Ising triangular tube, with J₁, J₂, J₃, J₄ and h

Each cell of an infinite triangular tube has spins a, b and c, each ±1. A prime marks a spin of the previous cell. The energy is the sum over cells of w = J₁(ab + bc + ac) + J₂(aa′ + bb′ + cc′) + J₃(ab′ + bc′ + ca′) + J₄abc − h(a + b + c). Bound the least energy per cell, E₀, over all sequences, for (J₁, J₂, J₃, J₄, h) = (5, −2, 5, −2, 3), (2, 2, −1, 2, 9) and (−1, 4, −1, −1, 1).

A sequence is a walk v → v′ on 8 states, the last cell, and w(x) is the cost of appending x. For any function u, u(v′) − u(v) telescopes, so E₀ ≥ min [w + u(v′) − u(v)] over all steps. Any cycle's mean cost is an upper bound, and the best u reaches the minimum mean cycle.

For (5, −2, 5, −2, 3), no step is cheaper than appending ++− to +−−, so E₀ ≥ −5 − 2 − 15 + 2 − 3 = −23. Howard's policy iteration chooses one step p from each state, at first the cheapest. It keeps the best cycle, reroutes the states that miss it, and solves u(v) = w − (cycle mean) + u(v′) along p. The next round takes the steps of least w + u(v′). The table gives each round's p, after rerouting, and its u.

v | w(+++) | w(++−) | w(+−+) | w(+−−) | w(−++) | w(−+−) | w(−−+) | w(−−−) | p₁ | u₁
+++ | 13 | −3 | −3 | −7 | −3 | −7 | −7 | 17 | +−− | 14
++− | 7 | −17 | 11 | −1 | −9 | −21 | 7 | 23 | −+− | 0
+−+ | 7 | −9 | −17 | −21 | 11 | 7 | −1 | 23 | +−− | 0
+−− | 1 | −23 | −3 | −15 | 5 | −7 | 13 | 29 | ++− | −1
−++ | 7 | 11 | −9 | 7 | −17 | −1 | −21 | 23 | −−+ | 0
−+− | 1 | −3 | 5 | 13 | −23 | −15 | −7 | 29 | −++ | −1
−−+ | 1 | 5 | −23 | −7 | −3 | 13 | −15 | 29 | +−+ | −1
−−− | −5 | −9 | −9 | −1 | −9 | −1 | −1 | 35 | ++− | 13

Round 1: repeating (−+− −++ −−+ +−+ +−− ++−) gives E₀ ≤ −22. Take u = u₁. Then no excess Δ = w + u(v′) − u(v) + 22 is negative:

v | u | Δ(+++) | Δ(++−) | Δ(+−+) | Δ(+−−) | Δ(−++) | Δ(−+−) | Δ(−−+) | Δ(−−−)
+++ | 14 | 35 | 5 | 5 | 0 | 5 | 0 | 0 | 38
++− | 0 | 43 | 5 | 33 | 20 | 13 | 0 | 28 | 58
+−+ | 0 | 43 | 13 | 5 | 0 | 33 | 28 | 20 | 58
+−− | −1 | 38 | 0 | 20 | 7 | 28 | 15 | 35 | 65
−++ | 0 | 43 | 33 | 13 | 28 | 5 | 20 | 0 | 58
−+− | −1 | 38 | 20 | 28 | 35 | 0 | 7 | 15 | 65
−−+ | −1 | 38 | 28 | 0 | 15 | 20 | 35 | 7 | 65
−−− | 13 | 18 | 0 | 0 | 7 | 0 | 7 | 7 | 57

Δ vanishes along +−− → ++− → −+− → −++ → −−+ → +−+ → +−−, which repeats (++− −+− −++ −−+ +−+ +−−), so E₀ = J₂ − J₁ − 3J₃ = −22. No other cycle ties. A cheapest fault, …(++− −+− −++ −−+ +−+ +−−) ++− ++− −+− −++ −−+ +−+ +−− (++− −+− −++ −−+ +−+ +−−)…, pays 5 on ++− → ++−. Now vary h ≥ 0 alone. As E₀ is concave, certificates at the crossings and limits (not shown) prove the whole table.

a ground state | E₀ | range
(++− −+− −++ −−+ +−+ +−−) | −22 | 0 ≤ h ≤ 8
(++−) | −14 − h | 8 ≤ h ≤ 18
(+++) | 22 − 3h | h ≥ 18

For (2, 2, −1, 2, 9), no step is cheaper than appending +++ to −−−, so E₀ ≥ 6 − 6 + 3 + 2 − 27 = −22.

v | w(+++) | w(++−) | w(+−+) | w(+−−) | w(−++) | w(−+−) | w(−−+) | w(−−−) | p₁ | u₁ | p₂ | u₂ | p₃ | u₃
+++ | −16 | −12 | −12 | 8 | −12 | 8 | 8 | 28 | +++ | 0 | ++− | 6 | ++− | 6
++− | −18 | −6 | −18 | 10 | −14 | 14 | 2 | 30 | +++ | −2 | +−+ | 0 | +−+ | 0
+−+ | −18 | −14 | −6 | 14 | −18 | 2 | 10 | 30 | +++ | −2 | −++ | 0 | −++ | 0
+−− | −20 | −8 | −12 | 16 | −20 | 8 | 4 | 32 | +++ | −4 | −++ | −2 | −++ | −2
−++ | −18 | −18 | −14 | 2 | −6 | 10 | 14 | 30 | +++ | −2 | ++− | 0 | ++− | 0
−+− | −20 | −12 | −20 | 4 | −8 | 16 | 8 | 32 | +++ | −4 | +−+ | −2 | +−+ | −2
−−+ | −20 | −20 | −8 | 8 | −12 | 4 | 16 | 32 | +++ | −4 | ++− | −2 | ++− | −2
−−− | −22 | −14 | −14 | 10 | −14 | 10 | 10 | 34 | +++ | −6 | ++− | 4 | +++ | 2

Gaps are relative to the full range of the energy per cell, from the minimum to the maximum mean cycle, 52.
Round 1: repeating (+++) gives E₀ ≤ −16. A worst step, ++− → +−+, gives E₀ ≥ −18 − 2 + 2 = −18, a gap of 3.8%.
Round 2: repeating (+−+ −++ ++−) gives E₀ ≤ −18. The worst step, −−− → +++, gives E₀ ≥ −22 + 6 − 4 = −20, a gap of 3.8%.
Round 3: repeating (+−+ −++ ++−) gives E₀ ≤ −18. Take u = u₃. Then no excess Δ = w + u(v′) − u(v) + 18 is negative:

v | u | Δ(+++) | Δ(++−) | Δ(+−+) | Δ(+−−) | Δ(−++) | Δ(−+−) | Δ(−−+) | Δ(−−−)
+++ | 6 | 2 | 0 | 0 | 18 | 0 | 18 | 18 | 42
++− | 0 | 6 | 12 | 0 | 26 | 4 | 30 | 18 | 50
+−+ | 0 | 6 | 4 | 12 | 30 | 0 | 18 | 26 | 50
+−− | −2 | 6 | 12 | 8 | 34 | 0 | 26 | 22 | 54
−++ | 0 | 6 | 0 | 4 | 18 | 12 | 26 | 30 | 50
−+− | −2 | 6 | 8 | 0 | 22 | 12 | 34 | 26 | 54
−−+ | −2 | 6 | 0 | 12 | 26 | 8 | 22 | 34 | 54
−−− | 2 | 0 | 2 | 2 | 24 | 2 | 24 | 24 | 52

Δ vanishes along −++ → ++− → +−+ → −++, which repeats (++− +−+ −++), so E₀ = 3J₃ − J₁ − J₂ − J₄ − h = −18. No other cycle ties. A cheapest fault, …(++− +−+ −++) ++− −++ (++− +−+ −++)…, pays 4 on ++− → −++. Now vary h ≥ 0 alone.

a ground state | E₀ | range
(++− +−+ −++) | −9 − h | 0 ≤ h ≤ 10
(+++) | 11 − 3h | h ≥ 10

For (−1, 4, −1, −1, 1), no step is cheaper than appending +++ to −−−, so E₀ ≥ −3 − 12 + 3 − 1 − 3 = −16.

v | w(+++) | w(++−) | w(+−+) | w(+−−) | w(−++) | w(−+−) | w(−−+) | w(−−−) | p₁ | u₁
+++ | 2 | 4 | 4 | −2 | 4 | −2 | −2 | −8 | −−− | 0
++− | −4 | 14 | −6 | 4 | −2 | 8 | −12 | −2 | −−+ | 2
+−+ | −4 | −2 | 14 | 8 | −6 | −12 | 4 | −2 | −+− | 2
+−− | −10 | 8 | 4 | 14 | −12 | −2 | −6 | 4 | +++ | 2
−++ | −4 | −6 | −2 | −12 | 14 | 4 | 8 | −2 | +−− | 2
−+− | −10 | 4 | −12 | −6 | 8 | 14 | −2 | 4 | +++ | 2
−−+ | −10 | −12 | 8 | −2 | 4 | −6 | 14 | 4 | +++ | 2
−−− | −16 | −2 | −2 | 4 | −2 | 4 | 4 | 10 | +++ | −4

Round 1: repeating (−−− +++) gives E₀ ≤ −12. Take u = u₁. Then no excess Δ = w + u(v′) − u(v) + 12 is negative:

v | u | Δ(+++) | Δ(++−) | Δ(+−+) | Δ(+−−) | Δ(−++) | Δ(−+−) | Δ(−−+) | Δ(−−−)
+++ | 0 | 14 | 18 | 18 | 12 | 18 | 12 | 12 | 0
++− | 2 | 6 | 26 | 6 | 16 | 10 | 20 | 0 | 4
+−+ | 2 | 6 | 10 | 26 | 20 | 6 | 0 | 16 | 4
+−− | 2 | 0 | 20 | 16 | 26 | 0 | 10 | 6 | 10
−++ | 2 | 6 | 6 | 10 | 0 | 26 | 16 | 20 | 4
−+− | 2 | 0 | 16 | 0 | 6 | 20 | 26 | 10 | 10
−−+ | 2 | 0 | 0 | 20 | 10 | 16 | 6 | 26 | 10
−−− | −4 | 0 | 16 | 16 | 22 | 16 | 22 | 22 | 22

Δ vanishes along −−− → +++ → −−−, which repeats (+++ −−−), so E₀ = 3J₁ − 3J₂ − 3J₃ = −12. The only other such cycles, (++− −−+), (+−+ −+−) and (+−− −++), share no state with it or each other, so there is no residual entropy. Now vary J₃ alone.

a ground state | E₀ | range
(++− +−+ −++) | 3J₃ − 3 | J₃ ≤ −4
(++− −−+) | J₃ − 11 | −4 ≤ J₃ ≤ −1
(+++ −−−) | −15 − 3J₃ | J₃ ≥ −1